Cutting the heptatrienyl cation into fragments: lower bounds in the extended Hubbard model

The neutral parent is C₇H₉, with the SMILES [CH2]C=CC=CC=C. Its seven carbons, numbered in that order, have one π orbital each, and the six bonds are 1–2–…–7. The Hamiltonian is H = −t Σ hᵢⱼ + U Σ nᵢ↑nᵢ↓ + V Σ (nᵢ − 1)(nⱼ − 1), where hᵢⱼ = Σσ (c†ᵢσ cⱼσ + h.c.) hops along a bond. Here t = 1, U = 8 and V = 1.5 on the bonds, so energies are in units of t.

We bound E₀, the lowest energy of this finite lattice model with six π electrons, using interacting pieces of at most four atoms.

Bounds are rounded outwards (lower ones down, upper ones up). Gaps and percentages come from the printed numbers.

From above, the best determinant found, which breaks spin symmetry with |n↑ − n↓| up to 0.95, gives −2.792 and a Lanczos vector of spin 0 over 1225 determinants gives E₀ ≤ −3.906, with a hopping energy of −5.54. For a lower bound, put xᵢ = nᵢ − 1 and qᵢ = xᵢ²/2. Since Σxᵢ = −1, the on-site terms equal 8Σqᵢ − 4, and any multiple μ(Σxᵢ + 1) can be subtracted. If H is cut into pieces, E₀ is at least the sum of their lowest eigenvalues, each taken over all electron numbers N and spins S (Anderson's bound).

Start with the stars (an atom and its neighbours). A piece that lies inside a larger one is dropped. Each term is shared equally among those of the five pieces that contain it. Here μ = −3, which leaves a constant of −1. Like pieces share a row.

piece | how many | N, S | energy ≥
−h₁₂ − (1/2)h₂₃ + 8q₁ + 4q₂ + (8/3)q₃ + 3x₁ + (3/2)x₂ + x₃ + (3/2)x₁x₂ + (3/4)x₂x₃ | 2 | 2, 0 | −0.990
−(1/2)(h₂₃ + h₃₄) + 4q₂ + (8/3)(q₃ + q₄) + (3/2)x₂ + x₃ + x₄ + (3/4)(x₂x₃ + x₃x₄) | 2 | 2, 0 | −0.648
−(1/2)(h₃₄ + h₄₅) + (8/3)(q₃ + q₄ + q₅) + x₃ + x₄ + x₅ + (3/4)(x₃x₄ + x₄x₅) | 1 | 2, 0 | −0.724

So E₀ ≥ −1 − 2×0.990 − 2×0.648 − 0.724 = −5.000. The pieces' ground states disagree: ⟨h₂₃⟩ is 1.11 in {1, 2, 3} but 1.21 in {2, 3, 4} (the symmetry-averaged trial state has 0.78), and ⟨q₃⟩ is 0.211 in {2, 3, 4} but 0.304 in {1, 2, 3} (the trial state has 0.144). Moving a little of a term to the piece where it contributes the higher energy raises the sum.

The next table tunes the shares, then adds a free-electron piece that spans the whole graph (its minimum is −Σ|one-electron levels|), and then lets overlapping pieces trade terms Sᵢ·Sⱼ, xᵢxⱼ and longer hops that cancel in the sum. Each entry has its own tuned μ.

pieces | how many | atoms in each | equal | tuned | free piece | trades | gap/hopping energy | seconds
bonds | 6 | 2 | −6.339 | −6.217 | −5.928 | −5.928 | 36% | 0.7
stars | 5 | 3 | −4.839 | −4.390 | −4.390 | −4.390 | 8.7% | 1.2
connected sets of four | 4 | 4 | −4.636 | −4.064 | −4.064 | −4.063 | 2.8% | 1.5

For the connected sets of four, the three steps remove 78%, 0% and 0.1% of the equal shares' gap.

Here is a whole certificate on the connected sets of four, with the shares from the column “tuned” rounded. Here μ = −2.95, which leaves a constant of −1.05. Copies are images under the symmetry (1↔7, 2↔6, 3↔5). A piece's slack is its mean in the symmetry-averaged trial state less its bound.

piece | copies | N, S | energy ≥ | slack
−h₁₂ − 0.9h₂₃ − 0.55h₃₄ + 8q₁ + 7.7q₂ + 5.7q₃ + 2.05q₄ + 2.95x₁ + 2.85x₂ + 2.1x₃ + 0.75x₄ + 1.5x₁x₂ + 1.4x₂x₃ + 0.65x₃x₄ | 2 | 3, 1/2 | −1.205 | 0.043
−0.1h₂₃ − 0.25h₃₄ − 0.2h₄₅ + 0.3q₂ + 1.45q₃ + 1.95q₄ + 0.85q₅ + 0.1x₂ + 0.55x₃ + 0.725x₄ + 0.3x₅ + 0.1x₂x₃ + 0.45x₃x₄ + 0.4x₄x₅ | 2 | 3, 1/2 | −0.309 | 0.042

So E₀ ≥ −1.05 − 2×1.205 − 2×0.309 = −4.078. The slacks of all copies add up to 0.170, which is this certificate's gap up to rounding, and 51% of that lies in the piece on {1, 2, 3, 4} and its image. The best entry in the table of all the cuts gives −4.063 ≤ E₀ ≤ −3.906.